One electron on the bare nuclei of C₃H₄FNO (SMILES O=C(F)C1CN1)

The 10 nuclei of C₃H₄FNO are fixed by this idealized Z-matrix, in bohr and degrees:
O1
C2 O1 2.3
F3 C2 2.55 O1 118
C4 C2 2.8 O1 124 F3 180
C5 C4 2.85 C2 121 O1 35
N6 C5 2.75 C4 60 C2 −105
H7 C4 2.05 C2 115 O1 −170
H8 C5 2.05 C4 119 N6 105
H9 C5 2.05 C4 118 N6 −105
H10 N6 1.95 C4 110 C5 −105
One nonrelativistic electron in ℝ³ has H = −½Δ − Σ Zᵢ/rᵢ in atomic units. We enclose the deepest levels of this ion, C₃H₄FNO⁴⁵⁺.

Bounds are rounded outwards (lower ones down, upper ones up). Percentages come from the printed numbers.

Near a nucleus Z, the other 9 attract by Φ + U₁ + U₂ + …, where the multipole Uₗ has the angular mean square (Mₗrˡ)²/(2l+1), so M₁ is the field. Its 1s level should be near e = −Z²/2 − Φ. Distances are shown rounded, but all sums use them unrounded.
O1: Φ = 6/2.3 + 9/4.16 + 6/4.51 + 6/5.73 + 7/5.54 + 1/6.21 + 1/5.36 + 1/7.71 + 1/4.75 ≈ 9.101, so e ≈ −41.101. The fields, 1.1 from C2, 0.52 from F3, 0.30 from C4, 0.23 from N6 and 5 more, combine to M₁ = 2.11; M₂ = 0.600 and M₃ = 0.222.
C2: Φ = 8/2.3 + 9/2.55 + 6/2.8 + 6/4.92 + 7/4.79 + 1/4.11 + 1/5.32 + 1/6.65 + 1/4.81 ≈ 12.623, so e ≈ −30.623. The fields, 1.5 from O1, 1.4 from F3, 0.77 from C4, 0.31 from N6 and 5 more, combine to M₁ = 0.328; M₂ = 0.814 and M₃ = 0.484.
F3: Φ = 8/4.16 + 6/2.55 + 6/4.59 + 6/7.07 + 7/6.97 + 1/4.89 + 1/7.62 + 1/8.49 + 1/7.18 ≈ 8.030, so e ≈ −48.530. The fields, 0.92 from C2, 0.46 from O1, 0.29 from C4, 0.14 from N6 and 5 more, combine to M₁ = 1.87; M₂ = 0.502 and M₃ = 0.158.
C4: Φ = 8/4.51 + 6/2.8 + 9/4.59 + 6/2.85 + 7/2.80 + 1/2.05 + 1/4.24 + 1/4.22 + 1/3.92 ≈ 11.698, so e ≈ −29.698. The fields, 0.89 from N6, 0.77 from C2, 0.74 from C5, 0.43 from F3 and 5 more, combine to M₁ = 1.19; M₂ = 0.485 and M₃ = 0.251.
C5: Φ = 8/5.73 + 6/4.92 + 9/7.07 + 6/2.85 + 7/2.75 + 1/4.24 + 2×1/2.05 + 1/3.92 ≈ 10.007, so e ≈ −28.007. The fields, 0.93 from N6, 0.74 from C4, 0.25 from C2, 0.24 from O1 and 5 more, combine to M₁ = 1.75; M₂ = 0.383 and M₃ = 0.206.
N6: Φ = 8/5.54 + 6/4.79 + 9/6.97 + 6/2.80 + 6/2.75 + 2×1/4.08 + 1/4.09 + 1/1.95 ≈ 9.559, so e ≈ −34.059. The fields, 0.79 from C5, 0.76 from C4, 0.26 from H10, 0.26 from C2 and 5 more, combine to M₁ = 1.88; M₂ = 0.328 and M₃ = 0.163.

Cutting space into disjoint balls and their exterior, with Neumann conditions, lowers every level. For a nucleus alone in a ball of radius d, the slopes of hydrogen's regular s and p solutions at Zd give floors, in units of Z²: F (d = 1.1) has its first two levels above −0.501×81 and −0.142×81; O (d = 0.7) has its first two levels above −0.503×64 and −0.181×64; N (d = 0.8) has its first two levels above −0.503×49 and −0.181×49; C (d = 0.8) has its first two levels above −0.509×36 and −0.193×36; H (d = 0.6) has no level under −2.557. In C2's ball the others attract by at most Σ Z/(distance − 0.8) ≈ 8/1.5 + 9/1.75 + 6/2 + 6/4.12 + 7/3.99 + 1/3.31 + 1/4.52 + 1/5.85 + 1/4.01, which rounds up to 17.7. The exterior's potential is harmonic, so it is lowest on some ball's surface. For each ball, here are that attraction, the floors under its first two levels, and the floor under the potential on its surface.
ball | others | first | second | surface
O1 | 11.4 | −43.6 | −23.0 | −22.9
C2 | 17.7 | −36.1 | −24.7 | −25.2
F3 | 11.4 | −52.0 | −23.0 | −19.6
C4 | 15.7 | −34.1 | −22.7 | −23.2
C5 | 13.3 | −31.7 | −20.3 | −20.8
N6 | 12.6 | −37.3 | −21.5 | −21.4
H10 (the worst H) | 14.2 | −16.8 | – | −15.9
So at most 6 levels lie under ρ = −25.2, set by C2's surface, and the ground energy is at least −52, against −1058 for the united atom.

With that count, Temple's lower bound lies about σ²/(−25.2 − e) under the energy of a trial function with variance σ². A plain 1s has σ² ≈ M₁²/Z² + 9M₂²/2Z⁴ + 45M₃²/Z⁶. The factor 1 + Σ Uₗ(1/(lZ²) + r/((l+1)Z)), over l ≤ L, cancels those multipoles and gains about 9M₁²/4Z⁴ + 15M₂²/2Z⁶ + 525M₃²/8Z⁸.
O1: σ² ≈ 2.11²/64 + 0.600²/910 + 0.222²/5825 ≈ 0.070, and with every remainder bounded it is at most 0.071, costing 0.071/15.9 = 0.0045. Polarizing gains 0.0024 + 1.0×10⁻⁵ + 1.9×10⁻⁷, and leaves σ² ≤ 0.00063, 6.1×10⁻⁵, 4.9×10⁻⁵ for L = 1, 2, 3.
C2: σ² ≈ 0.328²/36 + 0.814²/288 + 0.484²/1037 ≈ 0.0055, and with every remainder bounded it is at most 0.0058, costing 0.0058/5.42 = 0.0011. Polarizing gains 0.00019 + 0.00011 + 9.2×10⁻⁶, and leaves σ² ≤ 0.0028, 0.00031, 3.5×10⁻⁵ for L = 1, 2, 3.
F3: σ² ≈ 1.87²/81 + 0.502²/1458 + 0.158²/11810 ≈ 0.043, and with every remainder bounded it is at most 0.044, costing 0.044/23.3 = 0.0019. Polarizing gains 0.0012 + 3.6×10⁻⁶ + 3.8×10⁻⁸, and leaves σ² ≤ 0.00025, 1.5×10⁻⁵, 1.2×10⁻⁵ for L = 1, 2, 3.
C4: σ² ≈ 1.19²/36 + 0.485²/288 + 0.251²/1037 ≈ 0.040, and with every remainder bounded it is at most 0.041, costing 0.041/4.50 = 0.0091. Polarizing gains 0.0025 + 3.8×10⁻⁵ + 2.5×10⁻⁶, and leaves σ² ≤ 0.00095, 0.00014, 5.9×10⁻⁵ for L = 1, 2, 3.
C5: σ² ≈ 1.75²/36 + 0.383²/288 + 0.206²/1037 ≈ 0.086, and with every remainder bounded it is at most 0.087, costing 0.087/2.81 = 0.031. Polarizing gains 0.0053 + 2.4×10⁻⁵ + 1.7×10⁻⁶, and leaves σ² ≤ 0.0013, 0.00032, 0.00026 for L = 1, 2, 3.
N6: σ² ≈ 1.88²/49 + 0.328²/534 + 0.163²/2614 ≈ 0.072, and with every remainder bounded it is at most 0.073, costing 0.073/8.86 = 0.0082. Polarizing gains 0.0033 + 6.9×10⁻⁶ + 3.0×10⁻⁷, and leaves σ² ≤ 0.00044, 0.00010, 8.7×10⁻⁵ for L = 1, 2, 3.

Lehmann's method treats the 6 functions together: if (H−λ)(H−ρ) is negative on the span of m of them, m levels lie between λ and ρ. Terms between sites are bounded by Cauchy–Schwarz. This and Ritz's upper bounds take 0.8 s of interval arithmetic. The table has each level's enclosure without polarization, its widths before rounding as L grows, and the best enclosure.
level | near | L=0 | widths at L=1, 2, 3 | best | width/Φ
1 | F3 | [−48.5318, −48.5299] | 1×10⁻⁵, 5×10⁻⁷, 4×10⁻⁷ | [−48.5311338, −48.5311333] | 6×10⁻⁶%
2 | O1 | [−41.1057, −41.1012] | 4×10⁻⁵, 3×10⁻⁶, 3×10⁻⁶ | [−41.103739, −41.103736] | 3×10⁻⁵%
3 | N6 | [−34.0678, −34.0594] | 5×10⁻⁵, 1×10⁻⁵, 9×10⁻⁶ | [−34.062804, −34.062794] | 0.0001%
4 | C2 | [−30.6243, −30.6231] | 0.0005, 6×10⁻⁵, 8×10⁻⁶ | [−30.623500, −30.623491] | 7×10⁻⁵%
5 | C4 | [−29.7074, −29.6983] | 0.0002, 3×10⁻⁵, 1×10⁻⁵ | [−29.70086, −29.70084] | 0.0002%
6 | C5 | [−28.039, −28.007] | 0.0004, 0.0001, 8×10⁻⁵ | [−28.01275, −28.01265] | 0.001%

The C levels spread over at least 2.61, from C2 up to C5. To more digits C5's e is in [−28.0072567, −28.0072566], so level 6 lies between 0.00539 and 0.00550 below it. The balls' −52 was 7.1% too low.